The minimal polynomial of the XXZ model on an open chain of three sites

Each site has a spin ½ with Pauli matrices X, Y, Z, and a string is a product of these. Without writing a matrix, find the lowest eigenvalue E₀ of
  (a) H = −X₁X₂ − Y₁Y₂ − X₂X₃ − Y₂Y₃ − 2Z₁Z₂ − 2Z₂Z₃
  (b) H = −4X₁X₂ − 4Y₁Y₂ − 4X₂X₃ − 4Y₂Y₃ − 3Z₁Z₂ − 3Z₂Z₃

(a) In H², only commuting pairs leave cross terms:
  2(−X₁X₂)(−Y₁Y₂) = −2Z₁Z₂
  2(−X₁X₂)(−X₂X₃) = 2X₁X₃
  2(−X₁X₂)(−2Z₁Z₂) = −4Y₁Y₂
  2(−Y₁Y₂)(−Y₂Y₃) = 2Y₁Y₃
  2(−Y₁Y₂)(−2Z₁Z₂) = −4X₁X₂
  2(−X₂X₃)(−Y₂Y₃) = −2Z₂Z₃
  2(−X₂X₃)(−2Z₂Z₃) = −4Y₂Y₃
  2(−Y₂Y₃)(−2Z₂Z₃) = −4X₂X₃
  2(−2Z₁Z₂)(−2Z₂Z₃) = 8Z₁Z₃
Multiplying on,
  H² = 12 − 2Z₁Z₂ + 2X₁X₃ − 4Y₁Y₂ + 2Y₁Y₃ − 4X₁X₂ − 2Z₂Z₃ − 4Y₂Y₃ − 4X₂X₃ + 8Z₁Z₃
  H³ = 24 − 24X₁X₂ − 24Y₁Y₂ − 24X₂X₃ − 24Y₂Y₃ − 48Z₁Z₂ − 48Z₂Z₃ + 8Z₁Z₃ + 8Y₁Y₃ + 8X₁X₃
  H⁴ = 288 − 112Z₁Z₂ + 48X₁X₃ − 128Y₁Y₂ + 48Y₁Y₃ − 128X₁X₂ − 112Z₂Z₃ − 128Y₂Y₃ − 128X₂X₃ + 192Z₁Z₃

Try H⁴ = a + bH + cH² + dH³. Four of the coefficients require
  X₁X₃: 2c + 8d = 48
  Z₁Z₃: 8c + 8d = 192
  constant: a + 12c + 24d = 288
  X₁X₂: −b − 4c − 24d = −128
The only solution is a = 0, b = 32, c = 24, d = 0, and it fits every string. No lower degree works, so the eigenvalues are exactly the roots of x⁴ − 24x² − 32x = x(x + 4)(x² − 4x − 8). The factor x² − 4x − 8 first vanishes at 2 − 2√3 ≈ −1.46. The lowest root is −4.

Dividing out that root leaves q(x) = x³ − 4x² − 8x, with q(E₀) = −96, and the projector on the lowest level is
  q(H)/q(E₀) = (1/4)[1 + Z₁Z₂ + Z₂Z₃ + Z₁Z₃].
Its trace is 8·(1/4) = 2, the number of ground states, and each coefficient in the bracket is that string's mean over them. As a check, ⟨H⟩ = −2 − 2 = −4.

(b) The cross terms are
  2(−4X₁X₂)(−4Y₁Y₂) = −32Z₁Z₂
  2(−4X₁X₂)(−4X₂X₃) = 32X₁X₃
  2(−4X₁X₂)(−3Z₁Z₂) = −24Y₁Y₂
  2(−4Y₁Y₂)(−4Y₂Y₃) = 32Y₁Y₃
  2(−4Y₁Y₂)(−3Z₁Z₂) = −24X₁X₂
  2(−4X₂X₃)(−4Y₂Y₃) = −32Z₂Z₃
  2(−4X₂X₃)(−3Z₂Z₃) = −24Y₂Y₃
  2(−4Y₂Y₃)(−3Z₂Z₃) = −24X₂X₃
  2(−3Z₁Z₂)(−3Z₂Z₃) = 18Z₁Z₃
Multiplying on,
  H² = 82 − 32Z₁Z₂ + 32X₁X₃ − 24Y₁Y₂ + 32Y₁Y₃ − 24X₁X₂ − 32Z₂Z₃ − 24Y₂Y₃ − 24X₂X₃ + 18Z₁Z₃
  H³ = 576 − 656X₁X₂ − 656Y₁Y₂ − 656X₂X₃ − 656Y₂Y₃ − 492Z₁Z₂ − 492Z₂Z₃ + 192Z₁Z₃ + 192Y₁Y₃ + 192X₁X₃
  H⁴ = 13448 − 7552Z₁Z₂ + 5248X₁X₃ − 7008Y₁Y₂ + 5248Y₁Y₃ − 7008X₁X₂ − 7552Z₂Z₃ − 7008Y₂Y₃ − 7008X₂X₃ + 2952Z₁Z₃

Try H⁴ = a + bH + cH² + dH³. Four of the coefficients require
  X₁X₃: 32c + 192d = 5248
  Z₁Z₃: 18c + 192d = 2952
  constant: a + 82c + 576d = 13448
  X₁X₂: −4b − 24c − 656d = −7008
The only solution is a = 0, b = 768, c = 164, d = 0, which fits every string and gives x⁴ − 164x² − 768x = x(x + 6)(x² − 6x − 128). The lowest root is 3 − √137 ≈ −8.7047.

Now q(x) = x³ + (3 − √137)x² + (−18 − 6√137)x, with q(E₀) = 3288 − 328√137, and
  q(H)/q(E₀) = (1/4)[1 + (8√137/137)X₁X₂ + (8√137/137)Y₁Y₂ + (8√137/137)X₂X₃ + (8√137/137)Y₂Y₃ + (−1/2 + 3√137/274)Z₁Z₂ + (−1/2 + 3√137/274)Z₂Z₃ + (1/2 + 3√137/274)X₁X₃ + (1/2 + 3√137/274)Y₁Y₃ − (3√137/137)Z₁Z₃].
Its trace is 8·(1/4) = 2. As a check, ⟨H⟩ = −4·(8√137/137) − 4·(8√137/137) − 4·(8√137/137) − 4·(8√137/137) − 3·(−1/2 + 3√137/274) − 3·(−1/2 + 3√137/274) = 3 − √137.